Quantum free energy of a crystal with the L1₀ structure at T = 1/2

An infinite crystal has lattice vectors (1, 1, 0), (1, −1, 0) and (0, 0, 2), with A of mass 1 at (0, 0, 0) and B of mass 4 at (1, 0, 1). Each pair along a unit vector n has energy ½κ(n·(u − u′))² in its displacements, with κ = 6 at distance √2 and κ = 1 at distance 2. With ħ and Boltzmann's constant 1, bound W, the excess of the quantum over the classical free energy per mode.

Bounds are rounded outwards (lower ones down, upper ones up), and the gaps between them come from the printed numbers.

W is the mean of g = T ln(sinh y/y), y = √x, over the eigenvalues x = ω² of D, the matrix of force constants with each row divided by the mass of its site. As a sum of T ln(1 + x/ν²) over Matsubara frequencies ν, g(x) has derivatives of alternating sign. Since (a − b)² ≤ 2a² + 2b² for each spring, x is at most twice the highest ω² of one atom with the rest clamped, so x ≤ 52.

Site A has eight springs of 6 to mass 4, four springs of 6 to mass 1 and six springs of 1 to mass 1, so its own block of D has eigenvalues 26, 26, 26 and it adds to tr D² 3×26² + 8×9 + 4×36 + 6×1 = 2250.
Site B has four springs of 6 to mass 4, eight springs of 6 to mass 1 and six springs of 1 to mass 4, so its own block of D has eigenvalues 13/2, 13/2, 13/2 and it adds to tr D² 3×(13/2)² + 4×9/4 + 8×9 + 6×1/16 = 1665/8.

For k = 0, 1, …, the moments mₖ = ⟨xᵏ⟩ begin 1, 65/4, 6555/16, 388585/32, 98564299/256, 6502642125/512. The means of (52 − x)xᵏ begin 143/4, 6965/16, 293135/32, 63087061/256, 3748044971/512.

A Gauss, Radau or Lobatto rule replaces the spectrum by a few weighted nodes with the same moments up to order K, fixing none, one or both ends of x's range as nodes. The others are the roots of a polynomial that is orthogonal under the weight which vanishes at those ends. The rule integrates a Hermite interpolant of g, whose remainder has one sign, so rules with a node at 0 give lower bounds and the others upper bounds.
K = 1: Lobatto gives (11/16) g(0) + (5/16) g(52), so W ≥ 0.709.
   Gauss gives g(65/4), so W ≤ 0.972.
K = 2: Radau gives (466/1311) g(0) + (845/1311) g(1311/52), so W ≥ 0.874.
   Radau gives 0.8977 g(6965/572) + 0.1023 g(52) ≈ 0.6938 + 0.2323, so W ≤ 0.927.
K = 3: Lobatto gives 0.2897 g(0) + 0.66824 g(21.043) + 0.04208 g(52) ≈ 0 + 0.7921 + 0.0956, so W ≥ 0.887.
   Gauss, from the roots of 7456x² − 280876x + 1509605, gives 0.6048 g(6.494) + 0.3952 g(31.18) ≈ 0.276 + 0.627, so W ≤ 0.903.
K = 4: Radau, from the roots of x² − 43.4660x + 348.566, gives 0.1490 g(0) + 0.52642 g(10.608) + 0.32460 g(32.858) ≈ 0 + 0.3636 + 0.5344, so W ≥ 0.8980.
   Radau, from the roots of x² − 34.947x + 169.30, gives 0.5628 g(5.811) + 0.4267 g(29.14) + 0.01051 g(52) ≈ 0.2334 + 0.6441 + 0.0239, so W ≤ 0.9014.

Gaps are relative to the last row's midpoint, W ≈ 0.900, and some odd K are skipped.
K | W ≥ | W ≤ | gap/W
5 | 0.8992 | 0.9005 | 0.14%
6 | 0.90004 | 0.90032 | 0.031%
7 | 0.90010 | 0.90021 | 0.012%
8 | 0.900163 | 0.900195 | 0.0036%
10 | 0.9001753 | 0.9001792 | 0.00043%
12 | 0.90017725 | 0.90017770 | 5.0×10⁻⁵%
These rules and 12 exact moments took 0.5 s. The Wigner–Kirkwood series begins with about 1.354 − 1.138 + 2.142 − 5.093 ≈ −2.735, with growing terms from the second on. Over a range of T, K = 8 gives:
T | W ≥ | W ≤
2 | 0.322584 | 0.322585
1 | 0.577572 | 0.577573
1/2 | 0.900163 | 0.900195
1/4 | 1.20764 | 1.20837
1/8 | 1.4446 | 1.4474

Doubling the mass of every A changes the moments to 1, 39/4, 2007/16, 60201/32, 7850299/256, …, and K = 12 then gives 0.62037842 ≤ W′ ≤ 0.62037844. The reduced isotopic partition-function ratio r per A has ln r = 6(W − W′)/T, so 3.3575857 ≤ ln r ≤ 3.3575914, where Bigeleisen and Mayer's first-order formula gives 6.50.